Frustrating spins 1/2 and 1 on an elongated pentagonal pyramid

Sites 1…5, 11 have spin s = 1/2; sites 6…10 have spin s = 1. H = Σ J Sᵢ·Sⱼ over 20 bonds:
J = 1 on 1–11, 2–11, 3–11, 4–11, 5–11
J = −1 on 1–6, 2–7, 3–8, 4–9, 5–10
J = x on 1–2, 1–5, 2–3, 3–4, 4–5, 6–7, 6–10, 7–8, 8–9, 9–10
As x rises from 0, bound the first point x* at which the ground state's total spin changes.

Bounds are rounded outwards (lower ones down, upper ones up), and the intercepts and slopes of the states' lines are rounded up. Percentages come from the printed bounds.

Write H = A + xB. For x ≤ 0, Lieb–Mattis applies to the sublattices {1…10} and {11}, of spins 5×1/2 + 5×1 = 15/2 and 1/2, so S = 7. Let E be the lowest energy with S = 7, and F that of the other 8 sectors. Certified diagonalization (0.4 s) gives, at x = 0:
S | multiplets | energy ≥ | slope ⟨B⟩ ≤
3 | 587 | −3.566 | −2.014
4 | 350 | −3.715 | −1.080
5 | 155 | −3.859 | 0.471
6 | 49 | −3.998 | 2.985
7 | 10 | −4.137 | 6.251
8 | 1 | −1.251 | 6.251
The 3 sectors left out have energy ≥ −3.412.

Split B into solvable pieces, with S(…) summing spins:
  0.5 S₁·S(2,5) ≥ −0.5×(1/2)×(1 + 1) = −0.5; likewise S₂·S(1,3), S₃·S(2,4), S₄·S(3,5) and S₅·S(1,4)
  0.5 S₆·S(7,10) ≥ −0.5×1×(2 + 1) = −1.5; likewise S₇·S(6,8), S₈·S(7,9), S₉·S(8,10) and S₁₀·S(6,9)
Pairs in several pieces get their full J: 2×0.5 = 1 on 1–2, 6–7 (and pairs equivalent by symmetry). So B ≥ −5×0.5 − 5×1.5 = −10. By Weyl, F ≥ −3.998 − 10x while E's state at x = 0 gives E ≤ −4.136 + 6.251x, so x* ≥ 0.138/16.251 ≥ 0.00849.

E and F are concave, so they lie above their chords and below their states' lines ⟨A⟩ + x⟨B⟩. The spin holds while one of E's lines is under F's chords, and has changed once one of F's lines is under E's chords. A coarse scan first finds the spin changed at x = 0.5, so start there.
x = 0.5: E ≥ −1.012 with line −4.136 + 6.251x, and F ≥ −6.623 (S = 0) with line −2.906 − 7.432x.
  −4.136 + 6.251x minus F's chord is −0.138 at 0 and 5.6125 at 0.5, so x* ≥ 0.5×0.138/5.7505 ≥ 0.011.
  S = 6's line from x = 0, −3.997 + 2.985x, minus E's chord is 0.14 at 0 and −1.4925 at 0.5, so x* ≤ 0.5×0.14/1.6325 ≤ 0.043.
x = 0.03: E ≥ −3.949 with line −4.136 + 6.251x, and F ≥ −3.909 (S = 6) with line −3.997 + 2.968x.
  [0, 0.03] is safe: at worst, at 0.03, −3.948 < −3.909.
  −4.136 + 6.251x minus F's chord is −0.03947 at 0.03 and 5.6125 at 0.5, so x* ≥ 0.03 + 0.47×0.03947/5.65197 ≥ 0.0332.
  −3.997 + 2.968x minus E's chord is 0.04104 at 0.03 and −1.501 at 0.5, so x* ≤ 0.03 + 0.47×0.04104/1.54204 ≤ 0.0426.
x = 0.045: E ≥ −3.8548 with line −4.136 + 6.2501x, and F ≥ −3.864 (S = 6) with line −3.997 + 2.9592x.
  −4.136 + 6.2501x minus F's chord is −0.039497 at 0.03 and 0.0092545 at 0.045, so x* ≥ 0.03 + 0.015×0.039497/0.0487515 ≥ 0.04215.
  −3.997 + 2.9592x minus E's chord is 0.040776 at 0.03 and −0.009036 at 0.045, so x* ≤ 0.03 + 0.015×0.040776/0.049812 ≤ 0.04228.

So 0.04215 ≤ x* ≤ 0.04228. The width is 0.31% of the lower end, and Weyl's bound reached 20% of that end. To first order in x, S = 6 would cross at (−3.998 + 4.137)/(6.251 − 2.985) ≈ 0.0426. Classical spins start to cant near 0.0412. Further diagonalization finds a ground state with S = 6 at x = 0.0424; S = 0 at x = 0.5, 1, 1.5, 2, 3, 5 and 10.